Cutting a C₁₂H₁₂ hydrocarbon with one square into fragments: lower bounds in the Hubbard model

The molecule is C₁₂H₁₂, with the SMILES C=CC(C=C)=CC1=C(C=C)C=C1. Its 12 carbons, numbered in that order, have one π orbital each, and the 12 bonds are 1–2–3–4–5, 6–7–8–9–10, 11–12, 3–6, 7–12 and 8–11. The Hamiltonian is H = −t Σ hᵢⱼ + U Σ nᵢ↑nᵢ↓, where hᵢⱼ = Σσ (c†ᵢσ cⱼσ + h.c.) hops along a bond. Here t = 1 and U = 12, so energies are in units of t.

We bound E₀, the lowest energy of this finite lattice model with 12 π electrons, using interacting pieces of at most six atoms.

Bounds are rounded outwards (lower ones down, upper ones up). Gaps and percentages come from the printed numbers.

From above, the best determinant found, which breaks spin symmetry with |n↑ − n↓| up to 0.99, gives −1.978 and a Lanczos vector of spin 0 over 853,776 determinants gives E₀ ≤ −2.715, with a hopping energy of −5.25. For a lower bound, put xᵢ = nᵢ − 1 and qᵢ = xᵢ²/2. Since Σxᵢ = 0, the on-site terms equal 12Σqᵢ. If H is cut into pieces, E₀ is at least the sum of their lowest eigenvalues, each taken over all electron numbers N and spins S (Anderson's bound).

Start with the bonds. Each term is shared equally among those of the 12 pieces that contain it. Like pieces share a row.

piece | how many | N, S | energy ≥
−h₁₂ + 12q₁ + 6q₂ | 3 | 2, 0 | −0.4245
−h₂₃ + 6q₂ + 4q₃ | 7 | 2, 0 | −0.7016
−h₇₈ + 4(q₇ + q₈) | 1 | 2, 0 | −0.8285
−h₁₁,₁₂ + 6(q₁₁ + q₁₂) | 1 | 2, 0 | −0.6056

So E₀ ≥ −3×0.4245 − 7×0.7016 − 0.8285 − 0.6056 = −7.6188. The pieces' ground states disagree: ⟨q₂⟩ is 0.022 in {1, 2} but 0.055 in {2, 3} (the symmetry-averaged trial state has 0.018). Moving a little of a term to the piece where it contributes the higher energy raises the sum.

The next table tunes the shares, then adds a free-electron piece that spans the whole graph (its minimum is −Σ|one-electron levels|), and then lets overlapping pieces trade terms Sᵢ·Sⱼ, xᵢxⱼ and longer hops that cancel in the sum. A piece that lies inside a larger one is dropped. A linking piece is a bond that those rings miss, with its neighbours if that makes at most six.

pieces | how many | atoms in each | equal | tuned | free piece | trades | gap/hopping energy | seconds
bonds | 12 | 2 | −7.619 | −7.267 | −7.178 | −7.178 | 85% | 1.5
stars (an atom and its neighbours) | 9 | 3–4 | −4.183 | −3.150 | −3.150 | −3.106 | 7.4% | 3.7
connected triples | 15 | 3 | −4.732 | −3.640 | −3.640 | −3.602 | 17% | 6.0
squares with linking pieces | 6 | 4–5 | −3.956 | −2.914 | −2.914 | −2.851 | 2.6% | 8.2
connected sets of four | 19 | 4 | −4.439 | −3.063 | −3.063 | −2.941 | 4.3% | 19
bonds with all their neighbours | 6 | 5–6 | −3.945 | −2.844 | −2.844 | −2.807 | 1.8% | 15

For the bonds with all their neighbours, the three steps remove 90%, 0% and 3% of the equal shares' gap.

Here is a whole certificate on the bonds with all their neighbours, with the shares from the column “tuned” rounded. Copies are images under the symmetry (1↔5, 2↔4). A piece's slack is its mean in the symmetry-averaged trial state less its bound.

piece | copies | N, S | energy ≥ | slack
−h₁₂ − 0.7h₂₃ − 0.14h₃₄ − 0.17h₃₆ + 12q₁ + 11.78q₂ + 3.8q₃ − 0.01q₄ + 0.39q₆ | 2 | 5, 1/2 | −0.502 | 0.016
−0.16(h₂₃ + h₃₄) − 0.51h₃₆ − 0.29h₆₇ + 0.23(q₂ + q₄) + 4.33q₃ + 7.3q₆ | 1 | 5, 1/2 | −0.261 | 0.036
−0.15h₃₆ − 0.19h₆₇ − 0.04(h₇₈ + h₇,₁₂) + 0.07q₃ + 3.53q₆ + 1.06q₇ + 0.01q₈ + 0.09q₁₂ | 1 | 5, 1/2 | −0.101 | 0.016
−0.52h₆₇ − 0.96(h₇₈ + h₇,₁₂) − 0.44h₈₉ − (h₈,₁₁ + h₁₁,₁₂) + 0.39q₆ + 10.94q₇ + 12(q₈ + q₁₁) − 0.09q₉ + 11.91q₁₂ | 1 | 5, 1/2 or 7, 1/2 | −1.077 | 0.043
−0.56h₈₉ − h₉,₁₀ − 0.01q₈ + 12.09q₉ + 12q₁₀ | 1 | 3, 1/2 | −0.406 | 0.007

So E₀ ≥ −2×0.502 − 0.261 − 0.101 − 1.077 − 0.406 = −2.849. The slacks of all copies add up to 0.134, which is this certificate's gap, and 32% of that lies in the piece on {6, 7, 8, 9, 11, 12}. The best entry in the table of all the cuts gives −2.807 ≤ E₀ ≤ −2.715.